Gap of a frustration-free condensate with 4 modes

N bosons with annihilators a, b, c, d have the Hamiltonian H/N, where H = 3B₁†B₁ + B₂†B₂ + 2B₃†B₃ + B₄†B₄ and
B₁ = a² − cd
B₂ = b² − 4c²
B₃ = b² − 4d²
B₄ = bc − bd
Bound the least nonzero level Δ as N → ∞.

All bounds are rounded outwards (lower ones down, upper ones up). The percentage width comes from the printed bounds.

H is a sum of positive terms hᵢⱼ, one for each pair of particles. On monomials in the creation operators it acts by differentiation, and is an integer matrix. Two particles: H = [[6,−3], [−6,3]] on a²,cd; H = [[6,−8,−16], [−8,32,0], [−16,0,64]] on b²,c²,d²; H = [[1,−1], [−1,1]] on bc,bd; and H = 0 on any other pair. So a pair term has norm at most 68.234.

Upper bounds. A condensate φ on which every B vanishes has zero energy. Move one boson to an eigenvector of the weighted sum of ∇B∇Bᵀ/|φ|². That state is an eigenstate of H/N up to an error of order 1/√N, so each nonzero eigenvalue x is at least Δ. For example, by amplitudes a:b:c:d,
1:2:1:1 has [[12,0,−6,−6], [0,48,−32,−64], [−6,−32,71,−1], [−6,−64,−1,135]]/7, x(49x³ − 1862x² + 17328x − 26880) = 0, so Δ ≤ 1.932.

Lower bounds. H² sums products of pair terms that coincide (≥ 0), share one particle (T) or are disjoint (R ≥ 0). If T + tR ≥ κH for n particles and some fixed t, averaging over the n-subsets of N particles gives T + tR(n − 3)/(N − 3) ≥ κH(N − 2)/(n − 2). For large N the left side is at most H², so Δ ≥ κ/(n − 2). For n = 3, κ is the least generalized eigenvalue away from the zero mode. On the classes of connected states on which H acts:
a³,acd: H = [[18,−3], [−18,3]], T = [[216,−36], [−216,36]], κ = 12
a²b,b³,bc²,bcd,bd²: H = [[6,0,0,−3,0], [0,18,−8,0,−16], [0,−24,34,−1,0], [−6,0,−2,5,−2], [0,−48,0,−1,66]], T = [[0,0,6,−6,6], [0,216,−112,24,−224], [6,−336,258,−37,258], [−12,144,−74,16,−138], [6,−672,258,−69,770]], 67κ⁴ − 1194κ³ − 1674κ² + 24856κ − 18240 = 0, κ = −4.915
a²c,a²d,b²c,b²d,c³,c²d,cd²,d³: H = [[6,0,0,0,0,−6,0,0], [0,6,0,0,0,0,−6,0], [0,0,8,−2,−24,0,−16,0], [0,0,−2,8,0,−8,0,−48], [0,0,−8,0,96,0,0,0], [−6,0,0,−8,0,38,0,0], [0,−6,−16,0,0,0,70,0], [0,0,0,−16,0,0,0,192]], T = [[18,0,0,48,0,−210,0,0], [0,18,96,0,0,0,−402,0], [0,96,156,−28,−1584,16,−128,96], [48,0,−28,540,48,−64,32,−6240], [0,0,−528,16,6144,0,0,0], [−210,0,16,−64,0,402,0,0], [0,−402,−128,32,0,0,786,0], [0,0,32,−2080,0,0,0,24576]], κ = −18.37
ab²,ac²,ad²: H = [[6,−8,−16], [−8,32,0], [−16,0,64]], T = [[0,0,0], [0,0,0], [0,0,0]], κ² = 0, κ = 0
abc,abd: H = [[1,−1], [−1,1]], T = [[0,0], [0,0]], κ = 0
That proves nothing.
For n = 4, t = 1, κ is the least generalized eigenvalue away from the zero mode. On the classes of connected states on which H acts:
the 14 states connected to a⁴: κ = −13.12
a³b,ab³,abc²,abcd,abd²: H = [[18,0,0,−3,0], [0,18,−8,0,−16], [0,−24,34,−1,0], [−18,0,−2,5,−2], [0,−48,0,−1,66]], T + R = [[216,0,6,−42,6], [0,216,−112,24,−224], [18,−336,258,−37,258], [−252,144,−74,52,−138], [18,−672,258,−69,770]], 67κ⁴ − 1998κ³ + 12654κ² + 40120κ − 240192 = 0, κ = −4.285
the 8 states connected to a³c: κ = −13.84
the 8 states connected to a²bc: κ = −12.22
That proves nothing.

Lower bounds on Δ as n grows. Knabe's version uses only the n-particle gap ε and the pair term's norm, and the other columns are κ/(n − 2):
n | largest matrix | gap ε of H ≥ | Knabe (ε − 68.234)/(n − 2) | t = 0 | t = 1 | t = 100 | seconds
3 | 8 | 1.682 | none | fails (≈ −18) | fails (≈ −18) | fails (≈ −18) | 0.02
4 | 14 | 2.17 | none | fails (≈ −16) | fails (≈ −6.9) | fails (≈ −6.9) | 0.02
5 | 20 | 4.602 | none | fails (≈ −8.8) | fails (≈ −3.0) | 0.547 | 0.03
7 | 40 | 8.293 | none | fails (≈ −3.6) | fails (≈ −0.90) | 1.23 | 0.04
10 | 91 | 11.8 | none | fails (≈ −1.3) | 0.0229 | 1.65 | 0.1
15 | 240 | 19.42 | none | fails (≈ −0.52) | 0.648 | 1.866 | 0.6

So 1.866 ≤ Δ ≤ 1.932, a width of 3.4% of the upper bound. A worst state (uncertified) at n = 15, t = 100 has mean composition 17:55:14:14%, against 14.3:57.1:14.3:14.3% for the best condensate above.